A four-state model of the double occupancy of N1 in imidazol-2-one, bounded by hand

Imidazol-2-one, C₃H₄N₂O, is the planar ring NH–C(O)–NH–CH–CH, numbered 1 to 5 in that order, with O6 on C2. The ring atoms lie on a circle in the yz plane, with z pointing from its centre to C2 and numbers increasing from +z towards +y, and outside bonds are radial. Its bonds, and their symmetric copies, are N1–C2 = 1.39, N3–C4 = 1.39, C4–C5 = 1.36, C2–O6 = 1.22, N–H = 1.01 and C–H = 1.09 Å. Take the Coulomb Hamiltonian Ĥ of 8 π electrons (36 more are frozen) in 6 orbitals: π₁² π₂² π₃² π₄² of Hartree–Fock (RHF) in cc-pVDZ, and the 2 virtual π combinations closest to the STO-3G space. A is the double occupancy of N1, n↑n↓ in its atomic π orbital, averaged over its C₂v images. Atomic orbitals are the valence STO-3G functions, projected on the active orbitals and Löwdin-orthogonalized.

Keep only the RHF determinant Φ and the normalized parts π₄² → π₅² of ĤΦ, π₃ → π₅ of AΦ and π₂² → π₆² of ĤΦ. In that order, rounding defines a finite model. With rows separated by semicolons, the energy above Φ's, in 0.01 Eh, is
H = [0, 9, 0, 8; 9, 73, −2, 0; 0, −2, 52, 0; 8, 0, 0, 110],
and A = 0.7293 + 0.01B, with
B = [0, 1, 19, 0; 1, −14, −3, 0; 19, −3, −31, 0; 0, 0, 0, 10].
Enclose ⟨B⟩ in the lowest eigenvector ψ of H, whose eigenvalue is E₀. Bounds are rounded outwards.

The bounds on s² and 2sΔ, and the second proof's energy U, are rounded up before they are used. Widths and the percentage come from the printed numbers.

Without its first row and column, H has Gershgorin discs that start at 73 − 2 = 71, 52 − 2 = 50 and 110. By interlacing, its second eigenvalue is at least β = 50. The discs of B give −53 ≤ B ≤ 20. A trial vector with mean energy U and variance σ² is within an angle of ψ whose sine s obeys s² ≤ σ²/(σ² + (β − U)²). If B has mean b and variance Δ² in it, splitting ψ along and across it gives b − 2sΔ − s²(b + 53) ≤ ⟨B⟩ ≤ b + 2sΔ + s²(20 − b).

Φ itself has U = b = 0, σ² = 9² + 8² = 145 and Δ² = 1² + 19² = 362. So s² ≤ 145/(145 + 50²) ≈ 0.0549, 2sΔ ≤ 8.92, and ⟨B⟩ lies in [−12, 11].

First-order perturbation theory gives (1, −9/73, 0/52, −8/110), and 20 times that rounds to v = (20, −2, 0, −1). Then v·v = 405, Hv = (−26, 34, 4, 50) and Bv = (−2, 48, 386, −10), so U = −638/405 ≈ −1.57531, σ² = 4348/405 − U² ≈ 8.2542, b = −126/405 ≈ −0.311 and Δ² = 151404/405 − b² ≈ 373.7. So s² ≤ 8.2542/(8.2542 + 51.575²) ≈ 0.00310, 2sΔ ≤ 2.16, and ⟨B⟩ lies in [−2.7, 2.0].

Correcting each entry but the first by its residual over H_ii − U gives (20, −2 − 30.8/74.6, −4/53.6, −1 − 48.4/111.6), and 5 times that rounds to v = (100, −12, 0, −7). Then v·v = 10193, Hv = (−164, 24, 24, 30) and Bv = (−12, 268, 1936, −70), so U = −16898/10193 ≈ −1.6578044, σ² = 28948/10193 − U² ≈ 0.091673, b = −3926/10193 ≈ −0.385 and Δ² = 3824964/10193 − b² ≈ 375.1. So s² ≤ 0.091673/(0.091673 + 51.658²) ≈ 3.44×10⁻⁵, 2sΔ ≤ 0.228, and ⟨B⟩ lies in [−0.62, −0.15].

A second proof needs no gap. If H + λB − L is positive, its mean in ψ gives λ⟨B⟩ ≥ L − E₀ ≥ L − U, with U = −1.6578 from the last v. Each L is just under the lowest eigenvalue of H + λB, found numerically, at the best of 12 round λ of each sign. For λ = 0.02 and L = −1.6733 that matrix is [1.6733, 9.02, 0.38, 8; 9.02, 74.3933, −2.06, 0; 0.38, −2.06, 53.0533, 0; 8, 0, 0, 111.8733]. Eliminating from the last row up, exactly but shown rounded, leaves [1.10122, 9.02, 0.38; 9.02, 74.3933, −2.06; 0.38, −2.06, 53.0533], then [1.0985, 9.03475; 9.03475, 74.31331], and finally 1.0985 − 9.03475²/74.31331 ≈ 9×10⁻⁵. All pivots are positive, so ⟨B⟩ ≥ (−1.6733 + 1.6578)/0.02 = −0.775.

For λ = −0.02 and L = −1.6509 that matrix is [1.6509, 8.98, −0.38, 8; 8.98, 74.9309, −1.94, 0; −0.38, −1.94, 54.2709, 0; 8, 0, 0, 111.4509]. Eliminating from the last row up, exactly but shown rounded, leaves [1.07666, 8.98, −0.38; 8.98, 74.9309, −1.94; −0.38, −1.94, 54.2709], then [1.074, 8.96642; 8.96642, 74.86155], and finally 1.074 − 8.96642²/74.86155 ≈ 6×10⁻⁵. All pivots are positive, so ⟨B⟩ ≤ (−1.6509 + 1.6578)/(−0.02) = −0.345.

The two intervals are about equally wide. Together they put ⟨B⟩ in [−0.62, −0.345], and this model's ⟨A⟩ in [0.7231, 0.72585]. Diagonalization (uncertified) gives E₀ = −1.6592, a second eigenvalue of 51.8 against β = 50, and ⟨B⟩ = −0.558, of whose size the width is 49%. With all ¹A₁ states of these orbitals, ⟨A⟩ would be 0.713; the bounds cover neither the truncation nor the rounding.